When does the finite-range well r⁶(1 − r²) first bind in four dimensions, ℓ = 0? Pointwise and averaged bounds

Take H = −∇² − g v(r) (ħ = 1, mass ½) in the continuum in four dimensions, with v(r) = r⁶(1 − r²) for r < 1 and v = 0 beyond. Bound states with ℓ = 0 appear at g = g₁, g₂, …. Write the radial function at zero energy as f, and bound g₁ by iterating from f₀ = 1. Compare the start 1 − r⁴/3, and the case of ℓ = 1.

Bounds are rounded outwards (lower ones down, upper ones up), and Temple's parameter ρ is rounded down. Errors and gaps come from the printed numbers.

Let h = Gf be the bounded solution of −h″ − 3h′/r = v f on r ≤ 1 with h′(1) = −2h(1), which joins on to the radial function 1/r² outside. G has a positive kernel and eigenvalues 1/gⱼ, so g₁ lies between the extremes of f/Gf for any positive f (Collatz–Wielandt). Put fₙ₊₁ = Gfₙ.

v f₀ = r⁶ − r⁸
f₁ = 1/80 − r⁸/80 + r¹⁰/120
f₀/f₁ has its minimum 1/(1/80) = 80 at r = 0, and has its maximum 1/(1/120) = 120 at r = 1. Indeed f₀ − 80f₁ = r⁸(3 − 2r²)/3 ≥ 0.
v f₁ = r⁶/80 − r⁸/80 − r¹⁴/80 + r¹⁶/48 − r¹⁸/120
f₂ = 47/345600 − r⁸/6400 + r¹⁰/9600 + r¹⁶/23040 − r¹⁸/17280 + r²⁰/52800
f₁/f₂ has its minimum (1/80)/(47/345600) = 4320/47 ≈ 91.915 at r = 0, and has its maximum (1/120)/(7/79200) = 660/7 ≈ 94.286 at r = 1. Then f₃ is found in the same way, but not written out.

G is symmetric, so aᵢ₊ⱼ = ∫₀¹ r³ v fᵢ fⱼ dr depends only on i + j, and each aₖ/aₖ₊₁ is a Rayleigh quotient above g₁.
a₀ = 1/10 − 1/12 = 1/60 ≈ 0.01666667
a₁ = 1/800 − 1/960 − 1/1440 + 1/960 − 1/2640 = 7/39600 ≈ 0.0001767677, a₀/a₁ = 660/7 ≈ 94.28571
a₂ = 1871/988416000 ≈ 1.892928×10⁻⁶, a₁/a₂ = 174720/1871 ≈ 93.38322
a₃ ≈ 2.0284301×10⁻⁸, a₂/a₃ ≈ 93.31984
a₄ ≈ 2.1737480×10⁻¹⁰, a₃/a₄ ≈ 93.31487

Temple's inequality needs a number ρ ≤ g₂. Here Tr G = ∫₀¹ r v dr/2 = 1/80 = 0.0125, so g₁ ≤ a₁/a₂ ≤ 93.39 gives g₂ ≥ 1/(1/80 − 1/93.39) ≥ 557. With ρ = 557, g₁ ≥ (ρaₖ₊₁ − aₖ)/(ρaₖ₊₂ − aₖ₊₁) if the numerator is positive, and k = 0 gives about 0.0817929/0.000877593. The row for fₙ gives the extremes of fₙ₋₁/fₙ, and then Temple's lower and Rayleigh's upper bound from the unrounded moments up to a₂ₙ, each pair with its relative gap.

iterate | least ratio | greatest | gap/g₁ | Temple | Rayleigh | gap/g₁
f₁ | 80.0 | 120.0 | 43% | 93.20 | 93.384 | 0.20%
f₂ | 91.9 | 94.29 | 2.6% | 93.31387 | 93.31488 | 0.0011%
f₃ | 93.18 | 93.384 | 0.22% | 93.3144316 | 93.3144382 | 7.1×10⁻⁶%

A validated node count gives 93.31443530 < g₁ < 93.31443531, and g₂ ≈ 1142. Measured from the middle of that interval, the last step divided the least ratio's error by 11 and Rayleigh's by 150. Knowing g₂ ≥ 1141 would raise Temple's bound at f₂ to 93.3144289, and cut its error from 0.00061% to 6.9×10⁻⁶%.

Starting instead from f₀ = 1 − r⁴/3:
v f₀ = r⁶ − r⁸ − r¹⁰/3 + r¹²/3
f₁ = 53/5040 − r⁸/80 + r¹⁰/120 + r¹²/504 − r¹⁴/672
f₀/f₁ has an interior minimum just above 91.5 at r ≈ 0.73, and has its maximum (2/3)/(23/3360) = 2240/23 ≈ 97.391 at r = 1.
v f₁ = 53r⁶/5040 − 53r⁸/5040 − r¹⁴/80 + r¹⁶/48 − 2r¹⁸/315 − r²⁰/288 + r²²/672
f₂ = 751/6652800 − 53r⁸/403200 + 53r¹⁰/604800 + r¹⁶/23040 − r¹⁸/17280 + r²⁰/69300 + r²²/152064 − r²⁴/419328
f₁/f₂ has an interior minimum just above 93.14 at r ≈ 0.58, and has its maximum (23/3360)/(25331/345945600) = 2368080/25331 ≈ 93.485 at r = 1.
a₀ = 1/10 − 1/12 − 1/21 + 1/24 + 1/162 − 1/180 = 257/22680 ≈ 0.01133157
a₁ = 2227/18345600 ≈ 0.0001213915, a₀/a₁ = 1870960/20043 ≈ 93.34730
a₂ ≈ 1.3008591×10⁻⁶, a₁/a₂ ≈ 93.31641
So a₁/a₂ gives g₁ ≤ 93.3165, an error of 0.0022% instead of 0.075%, and f₁/f₂ lies between 93.14 and 93.49, a gap of 0.38% instead of 2.6%.

For ℓ = 1, the radial function is r f, −h″ − 5h′/r = v f with h′(1) = −4h(1), and aᵢ₊ⱼ = ∫₀¹ r⁵ v fᵢ fⱼ dr. From f₀ = 1:
v f₀ = r⁶ − r⁸
f₁ = 1/160 − r⁸/96 + r¹⁰/140
f₀/f₁ has its minimum 1/(1/160) = 160 at r = 0, and has its maximum 1/(1/336) = 336 at r = 1. Indeed f₀ − 160f₁ = r⁸(35 − 24r²)/21 ≥ 0.
v f₁ = r⁶/160 − r⁸/160 − r¹⁴/96 + 59r¹⁶/3360 − r¹⁸/140
f₂ = 299/9676800 − r⁸/15360 + r¹⁰/22400 + r¹⁶/30720 − 59r¹⁸/1330560 + r²⁰/67200
f₁/f₂ has its minimum (1/160)/(299/9676800) = 60480/299 ≈ 202.27 at r = 0, and has its maximum (1/336)/(1/73920) = 220 at r = 1.
a₀ = 1/12 − 1/14 = 1/84 ≈ 0.01190476
a₁ = 1/1920 − 1/2240 − 1/1920 + 59/73920 − 1/3360 = 1/18480 ≈ 0.00005411255, a₀/a₁ = 220
a₂ = 3211/12666931200 ≈ 2.534947×10⁻⁷, a₁/a₂ = 685440/3211 ≈ 213.4662
a₃ ≈ 1.191979×10⁻⁹, a₂/a₃ = 102495120/481951 ≈ 212.6671
a₄ ≈ 5.607858×10⁻¹², a₃/a₄ ≈ 212.5551
Tr G = 1/160 = 0.00625 and g₁ ≤ a₁/a₂ ≤ 213.5 allow ρ = 638. Temple's quotient at f₂ is about (5.06988×10⁻⁷)/(2.38583×10⁻⁹), so the moments give 212.499 ≤ g₁ ≤ 212.556, while f₁/f₂ lies between 202 and 220.0. These gaps are 0.027% and 8.5% of the node count's g₁ ≈ 212.5.